Weighted clusters for the spin-1/2 XXZ model on the stacked triangular lattice, J = (1, 1), Δ = 3

Spins 1/2 sit on the infinite stacked triangular lattice (identical layers directly above each other). Its 3D cell has one site (A), and A(1,0,0) is A shifted by (1,0,0) cells. Each cell's four bonds form two symmetry classes:
class 1, J₁ = 1: A–A(1,0,0), A–A(0,1,0), A–A(1,−1,0) (in a layer, making sheets)
class 2, J₂ = 1: A–A(0,0,1) (between layers, making chains)
H = Σ J (SˣᵢSˣⱼ + SʸᵢSʸⱼ + Δ SᶻᵢSᶻⱼ) counts each bond once, with Δ = 3 and ħ = 1. Bound the ground-state energy per site, e.

Bounds are rounded outwards (lower ones down, upper ones up). Unless stated otherwise, gaps and percentages come from the printed numbers.

Let t₁, t₂ be the means of ⟨SˣSˣ + SʸSʸ⟩ over each class and z₁, z₂ those of ⟨SᶻSᶻ⟩ over each class. Then e = 3t₁ + t₂ + 9z₁ + 3z₂. One bond splits by its total Sᶻ, with levels −1.25, −0.25, 0.75. Term by term, e ≥ −4 × 1.25 = −5.0000.

Any state bounds e from above. These repeat a unit along the given cell vectors, perhaps with commuting or disjoint gates on top, so that interval arithmetic can evaluate them on the infinite lattice.
optimized unit | repeated by | e ≤
two unentangled spins | (1,0,0) (0,1,1) (0,1,−1) | −1.5 + 10⁻⁶
two spins with 8 commuting gates exp(−iθSᶻSᶻ), one a bond, in local axes | (1,0,0) (0,1,1) (0,1,−1) | −1.5752
one 12-site cluster | (2,−2,0) (1,2,0) (0,0,2) | −1.5445
one 12-site cluster joined by three 4-site gates | (2,−2,0) (1,2,0) (0,0,2) | −1.5661

For Anderson's cluster bound, spread one cell's total couplings, 3 for t₁, 1 for t₂, 9 for z₁ and 3 for z₂, over the matching terms in a cluster, to make an operator W. Averaged over its symmetry copies, ⟨W⟩ = e in the ground state, so e ≥ λ for its lowest eigenvalue λ. The weights can be tuned, and other terms added with weights that cancel over equivalent places, since neither changes that average. These are six of 39 clusters tried with tuned weights, each the best trade-off of bound and simplicity in its size range, except V, picked as a weaker contrast:
I, a class-2 bond with three of its 14 neighbours: A, A(0,0,1), A(−1,0,0), A(0,−1,0), A(−1,1,0)
II, A with six of its eight neighbours: A, A(0,−1,0), A(−1,1,0), A(0,1,0), A(1,−1,0), A(0,0,1), A(0,0,−1)
III, A with its eight neighbours: A, A(0,0,1), A(0,0,−1), A(1,0,0), A(−1,0,0), A(0,1,0), A(0,−1,0), A(1,−1,0), A(−1,1,0)
IV, A with its eight neighbours and two further sites: A, A(0,0,1), A(0,0,−1), A(0,0,2), A(0,0,−2), A(1,0,0), A(−1,0,0), A(0,1,0), A(0,−1,0), A(1,−1,0), A(−1,1,0)
V, a class-1 triangle with nine of its 15 neighbours: A, A(1,0,0), A(0,1,0), A(1,1,0), A(1,−1,0), A(−1,1,0), A(0,0,1), A(0,0,−1), A(1,0,1), A(1,0,−1), A(0,1,1), A(0,1,−1)
VI, a class-1 bond with its twelve neighbours: A, A(1,0,0), A(0,1,0), A(1,−1,0), A(−1,0,0), A(2,0,0), A(0,−1,0), A(1,1,0), A(−1,1,0), A(2,−1,0), A(0,0,1), A(0,0,−1), A(1,0,1), A(1,0,−1)

The table has certified lower bounds on e, with the number of free weights in brackets. The gap is from a row's best bound to the best trial state's energy, relative to that energy's magnitude, 1.5752.
cluster | sites | bonds by class | equal weights | tuned weights | added pair terms | added four-site terms | gap | seconds
I | 5 | 5+1 | −2.5337 | −2.0200 (4) | −2.0082 (6) | −1.9802 (10) | 26% | <0.1
II | 7 | 6+2 | −2.1404 | −1.7778 (2) | none free | none free | 13% | 0.4
III | 9 | 12+2 | −2.1708 | −1.7166 (2) | none free | −1.7114 (3) | 8.6% | 0.7
IV | 11 | 12+4 | −2.1535 | −1.7087 (4) | −1.6946 (6) | −1.6877 (9) | 7.1% | 2
V | 12 | 15+6 | −1.7636 | −1.7245 (4) | −1.7243 (6) | −1.7140 (91) | 8.8% | 21
VI | 14 | 21+4 | −2.1739 | −1.6934 (12) | −1.6825 (30) | not run | 6.8% | 9
On VI, tuned weights close 80% of the gap from −2.1739 and added pair terms 1.8%. The 11 sites of IV beat the 12 of V by 0.0263.

Number the sites of VI from 1 to 14. Each row's terms share its weight evenly.
for | terms | equal weight | mean in a ground state of that W | tuned weight
t₁ | 1–2 | 1/7 | −0.064 | 0.44
t₁ | 1–3, 1–4, 2–3, 2–4 | 4/7 | −0.020 | 1.01
t₁ | 1–5, 2–6 | 2/7 | −0.014 | 0.39
t₁ | 1–7, 1–9, 2–8, 2–10 | 4/7 | −0.014 | 0.81
t₁ | 3–8, 3–9, 4–7, 4–10 | 4/7 | −0.202 | 0.12
t₁ | 5–7, 5–9, 6–8, 6–10 | 4/7 | −0.187 | 0.09
t₁ | 11–13, 12–14 | 2/7 | −0.161 | 0.14
t₂ | 1–11, 1–12, 2–13, 2–14 | 1 | −0.174 | 1
z₁ | 1–2 | 3/7 | −0.190 | 1.28
z₁ | 1–3, 1–4, 2–3, 2–4 | 12/7 | −0.012 | 3.25
z₁ | 1–5, 2–6 | 6/7 | −0.013 | 0.95
z₁ | 1–7, 1–9, 2–8, 2–10 | 12/7 | −0.011 | 1.89
z₁ | 3–8, 3–9, 4–7, 4–10 | 12/7 | −0.208 | 0.82
z₁ | 5–7, 5–9, 6–8, 6–10 | 12/7 | −0.207 | 0.88
z₁ | 11–13, 12–14 | 6/7 | −0.221 | −0.07
z₂ | 1–11, 1–12, 2–13, 2–14 | 3 | −0.222 | 3
Equal weights let z₁ be −0.221 on 11–13 but −0.011 on the equivalent 1–7. Tuning gives these two terms the weights −0.035 and 0.47, and both means become −0.079 in a mixture of the tuned W's lowest states. For total Sᶻ = 0, 1, 2, 3, 4, W's lowest levels are −1.6917, −1.6934, −1.6937, −1.6904, −1.6834, and no other sector goes below the least of them. With these rounded weights, interval Cholesky factorization proves W ≥ −1.6938, so e ≥ −1.6938. The table's −1.6934 comes from a separate certificate, with the weights tuned to seven decimals.

That optimum still tells apart operators that the lattice makes equivalent. Added terms equalize the sets (a), (b) and (c) in turn, each the best of up to four tried, using eight of the 18 further free weights.
set | added terms | mean just before its turn | weight
(a) | SˣSˣ + SʸSʸ on 1–8, 1–10, 2–7, 2–9 | 0.060 | −0.18
(a) | SˣSˣ + SʸSʸ on 3–4 | 0.101 | 0.026
(a) | SˣSˣ + SʸSʸ on 3–5, 3–6, 4–5, 4–6 | 0.098 | 0.098
(a) | SˣSˣ + SʸSʸ on 7–9, 8–10 | 0.110 | 0.056
(b) | SˣSˣ + SʸSʸ on 1–6, 2–5 | −0.011 | 0.066
(b) | SˣSˣ + SʸSʸ on 3–7, 3–10, 4–8, 4–9 | −0.021 | −0.008
(b) | SˣSˣ + SʸSʸ on 7–10, 8–9 | −0.056 | −0.058
(c) | Sᶻ₁Sᶻ₈, Sᶻ₁Sᶻ₁₀, Sᶻ₂Sᶻ₇, Sᶻ₂Sᶻ₉ | 0.157 | −0.092
(c) | Sᶻ₃Sᶻ₄ | 0.185 | 0.041
(c) | Sᶻ₃Sᶻ₆, Sᶻ₄Sᶻ₆, Sᶻ₃Sᶻ₅, Sᶻ₄Sᶻ₅ | 0.179 | 0.016
(c) | Sᶻ₈Sᶻ₁₀, Sᶻ₇Sᶻ₉ | 0.172 | 0.035
The 16 earlier weights are now 0.397, 0.995, 0.433, 0.837, 0.109, 0.105, 0.124, 1, 1.386, 3.487, 0.795, 1.807, 0.862, 0.746, −0.083, 3. With this rounding, W ≥ −1.6864, so e ≥ −1.6864, a gain of 0.0074. With unrounded weights, the three steps bring 65%, 16% and 19% of the gain. The table's −1.6825 comes from a separate certificate, with all 30 free weights tuned to seven decimals.

The best lower bound is the table's entry for VI with added pair terms, whose certificate isn't printed. So −1.6825 ≤ e ≤ −1.5752, which is 0.0752 to 0.1825 below the unentangled state's −1.5. Diagonalizing 16 sites with periods (2,0,1) (2,−2,−1) (0,2,−2) gives an uncertified −1.5796.
uncertified mean | optimum of cluster VI | best trial state | difference × coefficient in e
t₁ | −0.0586 | −0.0298 | 0.0864
t₂ | −0.1586 | −0.0520 | 0.1066
z₁ | −0.0801 | −0.0799 | 0.0018
z₂ | −0.2091 | −0.2382 | −0.0873
The last column adds up to 0.1075, which differs from cluster VI's gap of 0.1073 owing to rounding.

Retuning cluster IV, without added terms, at other values of Δ gives these bounds, beside its uncertified means:
Δ | e ≥ | t₁ | t₂ | z₁ | z₂
0 | −0.7041 | −0.14 | −0.30 | −0.03 | −0.06
1 | −0.9087 | −0.12 | −0.25 | −0.06 | −0.13
2 | −1.2775 | −0.09 | −0.18 | −0.08 | −0.18
4 | −2.1663 | −0.07 | −0.09 | −0.08 | −0.22
5 | −2.6379 | −0.06 | −0.07 | −0.08 | −0.23
7 | −3.6025 | −0.05 | −0.05 | −0.08 | −0.24
Used as a trial state at another Δ, the original ground state has energy e + (3z₁ + z₂)(Δ − 3), which can't be below that row's bound. Since e ≤ −1.5752, Δ = 7 gives 3z₁ + z₂ ≥ (−3.6025 + 1.5752)/4 ≥ −0.507 and Δ = 1 gives 3z₁ + z₂ ≤ (−0.9087 + 1.5752)/(−2) ≤ −0.333.